The vorticity at which a superconducting ring nucleates in a uniform field

The linearized Ginzburg–Landau operator H = (−i∇ − A)² − 6r² acts on the continuum ring 2/3 < r < 1, with ∂ψ/∂r = 0 at r = 2/3 and ∂ψ/∂r = 0 at r = 1. The field is B = 10, in the hole too, so A_φ = 5r. Which angular factor e^(imφ) has the lowest level E, and what is E?

Bounds, including those on the potential, are rounded outwards (lower ones down, upper ones up). Gaps come from the printed numbers.

The enclosed flux is Φ = 5r² quanta, and sector m has the potential (m − Φ)²/r² − 6r². Since 20/9 ≤ Φ ≤ 5, any m < 2 or m > 5 has a higher potential everywhere than the nearer of those two, and can't be lowest. Put r = 2/3 + (1/3)x and call the radial function f(x). For f > 0 obeying the boundary conditions, a sector's lowest level lies within the range of Hf/f (Barta). When its numerator and denominator are expanded in x^j(1 − x)^(n − j), with n the larger degree, Hf/f is a weighted mean of the ratios of their coefficients. Numerical solutions suggest separating the sectors at −3.05.

The potential alone exceeds −2.6 for m = 2.

m = 3: Hf = [−(324 + 324x + 81x²)f″ − (162 + 81x)f′ − (47 + 472x − 186x² − 152x³ − 19x⁴)f]/(36 + 36x + 9x²), with f′(1) = 0 and f′(0) = 0.
  f = 353 + 36x² − 77x³ + 51x⁴ − 9x⁵, f′ = 72x − 231x² + 204x³ − 45x⁴,
  Hf/f = (−39919 − 51920x + 41124x² − 76600x³ + 46864x⁴ − 14274x⁵ + 2714x⁶ + 4615x⁷ − 399x⁸ − 171x⁹)/(12708 + 12708x + 4473x² − 1476x³ − 612x⁴ + 819x⁵ + 135x⁶ − 81x⁷).
The ratios are −39919/12708 ≈ −3.14, −411191/127080 ≈ −3.24, −1811320/563625 ≈ −3.21, −4595688/1453131 ≈ −3.16, −7486446/2397321 ≈ −3.12, −8153808/2622942 ≈ −3.11, −5939118/1903446 ≈ −3.12, −2780487/884223 ≈ −3.14, −752166/238950 ≈ −3.15, −87966/28674 ≈ −3.07, all below −3.05.

m = 4: Hf = [−(324 + 324x + 81x²)f″ − (162 + 81x)f′ + (160 − 832x + 96x² + 152x³ + 19x⁴)f]/(36 + 36x + 9x²).
  f = 49 + 20x² − 27x³ + 15x⁴ − 5x⁵ + x⁶, f′ = 40x − 81x² + 60x³ − 25x⁴ + 6x⁵,
  Hf/f = (−5120 − 7720x + 8714x² − 29469x³ + 35005x⁴ − 13399x⁵ − 880x⁶ + 455x⁷ − 379x⁸ + 57x⁹ + 19x¹⁰)/(1764 + 1764x + 1161x² − 252x³ − 252x⁴ + 117x⁵ − 9x⁶ − 9x⁷ + 9x⁸).
The ratios are −5120/1764 ≈ −2.90, −58920/19404 ≈ −3.04, −291166/96417 ≈ −3.02, −852077/284220 ≈ −3.00, −1650966/549108 ≈ −3.01, −2197194/725121 ≈ −3.03, −2012155/661950 ≈ −3.04, −1243266/412137 ≈ −3.02, −496386/167418 ≈ −2.96, −117072/40068 ≈ −2.92, −12717/4293 ≈ −2.96, all above −3.05.

m = 5: Hf = [−(324 + 324x + 81x²)f″ − (162 + 81x)f′ + (529 − 1192x + 6x² + 152x³ + 19x⁴)f]/(36 + 36x + 9x²).
  f = 5 + 3x² − 2x³, f′ = 6x − 6x²,
  Hf/f = (701 − 4988x + 5505x² − 2416x³ + 2497x⁴ + 444x⁵ − 247x⁶ − 38x⁷)/(180 + 180x + 153x² + 36x³ − 45x⁴ − 18x⁵).
The ratios are 701/180 ≈ 3.89, −81/1440 ≈ −0.06, −9702/5013 ≈ −1.94, −25176/9801 ≈ −2.57, −27342/11529 ≈ −2.37, −11610/8073 ≈ −1.44, 972/3078 ≈ 0.32, 1458/486 ≈ 3.00, all above −3.05.

So the ground state has m = 3. Polynomials fitted to flatten Hf/f about the numerical energies, checked exactly, for it and for m = 4, which lies about 0.153 higher:
degree | E ≥ | E ≤ | m = 4 level ≥ | ≤ | E's gap/splitting | seconds
3 | −3.9 | −1.5 | −4.3 | −0.3 | 16 | 0.02
4 | −3.31 | −2.96 | −3.27 | −2.69 | 2.3 | 0.02
6 | −3.1453 | −3.1381 | −3.003 | −2.975 | 0.047 | 0.03
8 | −3.14193 | −3.14167 | −2.98958 | −2.98874 | 0.0017 | 0.04
11 | −3.14180090 | −3.14180016 | −2.9891638 | −2.9891607 | 4.8e-6 | 0.06

The candidate sectors' lowest levels are about −0.470 (m = 2), −3.142 (m = 3), −2.989 (m = 4) and −0.113 (m = 5). The commutator bound H ≥ B − 6r² would claim 4, which is false here: it omits a boundary term.

The lowest sector as B is scaled:
factor | m | lower | upper
0.3 | 1 | −4.2584 | −4.2583
0.55 | 2 | −4.0466 | −4.0465
0.85 | 3 | −3.6663 | −3.6662
1 | 3 | −3.1419 | −3.1418
1.1 | 4 | −3.1615 | −3.1614
So E is lower at factor 1.1 than at 1, although the field is stronger.